Counting the bound states of the well r e^(−r) + 12r e^(−2r)

In the continuum in three dimensions, H = −∇² + V(r) (ħ = 1, mass ½), with V(r) = −20(r e^(−r) + 12r e^(−2r)). For E = 0, −10 and −26, limit the number N(ℓ) of levels below E with angular momentum ℓ, and the total Σ(2ℓ + 1)N(ℓ).

Limits and their constants are rounded outwards to the digits shown (lower ones down, upper ones up), before being turned into whole counts. The tables' limits and the percentages come from the printed numbers.

In t = ln r, N(ℓ) counts the levels of −d²/dt² − q below −λ², where λ = ℓ + ½ and q = r²(E − V). At E = 0, q = 20r³(1 + 12e^(−r))e^(−r), which peaks at r ≈ 1.8. As q ≤ 57.53 ≤ 8.5², only ℓ ≤ 7 can count (Hardy). Each nodal interval needs its own share of ∫q₊^p dt, where q₊ = max(q, 0) (Bargmann for p = 1, otherwise Glaser–Martin–Grosse–Thirring):
∫q₊ dt = 100, times 1/2, gives N ≤ 50.00/λ
∫q₊² dt = 650875/162 ≈ 4017.7, times 3/16, gives N ≤ 753.4/λ³
∫q₊⁴ dt ≈ 9287900, times 945/8192, gives N ≤ 1072000/λ⁷
Solvable wells in t, with y ∝ r^b, give both limits. Pöschl and Teller's c + Ay/(1 + y)² has ⌈(√(A + b²/4) − 2√(λ² − c))/b − ½⌉ levels. A negative count means none. Interval arithmetic proves:
(a) Aimed at ℓ = 5, y = (r/1.8)² allows q ≥ −10.48 + 272y/(1 + y)², so N ≥ ⌈7.761 − √(λ² + 10.48)⌉.
(b) Aimed at ℓ = 0, y = (r/1.7)² allows q ≥ −6.49 + 240y/(1 + y)², so N ≥ ⌈7.262 − √(λ² + 6.49)⌉.
(c) Aimed at ℓ = 5, y = (r/1.8)^(5/2) allows q ≤ 10.05 + 196y/(1 + y)², so N ≤ ⌈5.123 − 4√(λ² − 10.05)/5⌉ for λ² > 10.05.
(d) Aimed at ℓ = 0, y = (r/1.7)^(5/2) allows q ≤ 316y/(1 + y)², so N ≤ ⌈6.629 − 4λ/5⌉.
The table has the three integral limits that depend on λ, which are to be rounded down, and the lettered ones, which are to be rounded up. Then come the range that all the limits prove, and the true N from a validated node count.
ℓ | p=1 | p=2 | p=4 | (a) | (b) | (c) | (d) | proved | N
0 | 100 | 6030 | 138000000 | 4.48 | 4.66 | none | 6.23 | 5–7 | 6
1 | 33.4 | 224 | 62800 | 4.19 | 4.30 | none | 5.43 | 5–6 | 5
2 | 20.0 | 48.3 | 1760 | 3.67 | 3.69 | none | 4.63 | 4–5 | 4
3 | 14.3 | 17.6 | 167 | 2.99 | 2.93 | 3.94 | 3.83 | 3–4 | 4
4 | 11.2 | 8.27 | 28.7 | 2.21 | 2.09 | 2.57 | 3.03 | 3 | 3
5 | 9.10 | 4.53 | 7.05 | 1.37 | 1.20 | 1.53 | 2.23 | 2 | 2
6 | 7.70 | 2.75 | 2.19 | 0.49 | 0.28 | 0.59 | 1.43 | 1 | 1
7 | 6.67 | 1.79 | 0.81 | −0.41 | −0.66 | −0.31 | 0.63 | 0 | 0
The total, 131, is bracketed by 5 + 15 + 20 + 21 + 27 + 22 + 13 = 123 and 7 + 18 + 25 + 28 + 27 + 22 + 13 = 140. For ℓ ≤ 7, Bargmann alone allows 776, and all the integrals 539. Numerically, as λ rises from ½, N drops at λ ≈ 1.0751, 2.4901, 3.7339, 4.8858, 5.9887 and 7.0676. These have Σλ ≈ 25.2412 and Σλ³ ≈ 753.185, which are 50% and 99.97% of their Lieb–Thirring limits, 50.00 and 753.4.

At E = −10, q = −10r² + 20r³e^(−r) + 240r³e^(−2r), which peaks at r ≈ 1.3 and vanishes at 0.0417 and 2.31. As q ≤ 34.26 ≤ 6.5², only ℓ ≤ 5 can count. The integrals are about 39.956, 975.38 and 815350, so N ≤ 19.98/λ, 182.9/λ³ and 94060/λ⁷.
Morse's c + A(2y − y²) has ⌈(√A − √(λ² − c))/|b| − ½⌉ levels.
(a) Aimed at ℓ = 4, y = r/1.3 allows q ≥ −39.35 + 73(2y − y²), so N ≥ ⌈8.044 − √(λ² + 39.35)⌉.
(b) Aimed at ℓ = 0, y = (r/1.4)^(3/2) allows q ≥ −4.37 + 37(2y − y²), so N ≥ ⌈3.555 − 2√(λ² + 4.37)/3⌉.
(c) Aimed at ℓ = 4, y = (r/1.3)³ allows q ≤ 5.34 + 116y/(1 + y)², so N ≤ ⌈3.125 − 2√(λ² − 5.34)/3⌉ for λ² > 5.34.
(d) Aimed at ℓ = 0, y = (r/1.1)³ allows q ≤ 176y/(1 + y)², so N ≤ ⌈3.951 − 2λ/3⌉.
ℓ | p=1 | p=2 | p=4 | (a) | (b) | (c) | (d) | proved | N
0 | 39.96 | 1470 | 12100000 | 1.75 | 2.12 | none | 3.62 | 3–4 | 3
1 | 13.4 | 54.2 | 5510 | 1.59 | 1.83 | none | 2.96 | 2–3 | 3
2 | 7.992 | 11.8 | 155 | 1.29 | 1.38 | 2.49 | 2.29 | 2–3 | 2
3 | 5.71 | 4.27 | 14.7 | 0.86 | 0.83 | 1.38 | 1.62 | 1–2 | 1
4 | 4.44 | 2.01 | 2.52 | 0.32 | 0.24 | 0.56 | 0.96 | 1 | 1
5 | 3.64 | 1.10 | 0.62 | −0.30 | −0.37 | −0.20 | 0.29 | 0 | 0
The total, 38, is bracketed by 3 + 6 + 10 + 7 + 9 = 35 and 4 + 9 + 15 + 14 + 9 = 51.

At E = −26, q = −26r² + 20r³e^(−r) + 240r³e^(−2r), which peaks at r ≈ 0.96 and vanishes at 0.128 and 1.45. As q ≤ 13.95 ≤ 4.5², only ℓ ≤ 3 can count. The integrals are about 13.120, 130.46 and 18005, so N ≤ 6.560/λ, 24.47/λ³ and 2077/λ⁷.
(a) Aimed at ℓ = 2, y = (r/0.96)^(3/2) allows q ≥ −6.26 + 20(2y − y²), so N ≥ ⌈2.481 − 2√(λ² + 6.26)/3⌉.
(b) Aimed at ℓ = 0, y = r² allows q ≥ −0.81 + 14(2y − y²), so N ≥ ⌈1.370 − √(λ² + 0.81)/2⌉.
(c) Aimed at ℓ = 2, y = (r/0.9)⁴ allows q ≤ 1.95 + 52y/(1 + y)², so N ≤ ⌈1.371 − √(λ² − 1.95)/2⌉ for λ² > 1.95.
(d) Aimed at ℓ = 0, y = (r/0.78)⁴ allows q ≤ 0.04 + 84y/(1 + y)², so N ≤ ⌈1.846 − √(λ² − 0.04)/2⌉.
ℓ | p=1 | p=2 | p=4 | (a) | (b) | (c) | (d) | proved | N
0 | 13.2 | 196 | 266000 | 0.78 | 0.85 | none | 1.62 | 1–2 | 1
1 | 4.38 | 7.26 | 122 | 0.53 | 0.49 | 1.10 | 1.11 | 1–2 | 1
2 | 2.63 | 1.57 | 3.41 | 0.12 | 0.04 | 0.34 | 0.61 | 1 | 1
3 | 1.88 | 0.58 | 0.33 | −0.39 | −0.44 | −0.23 | 0.10 | 0 | 0
The total, 9, is bracketed by 1 + 3 + 5 = 9 and 2 + 6 + 5 = 13.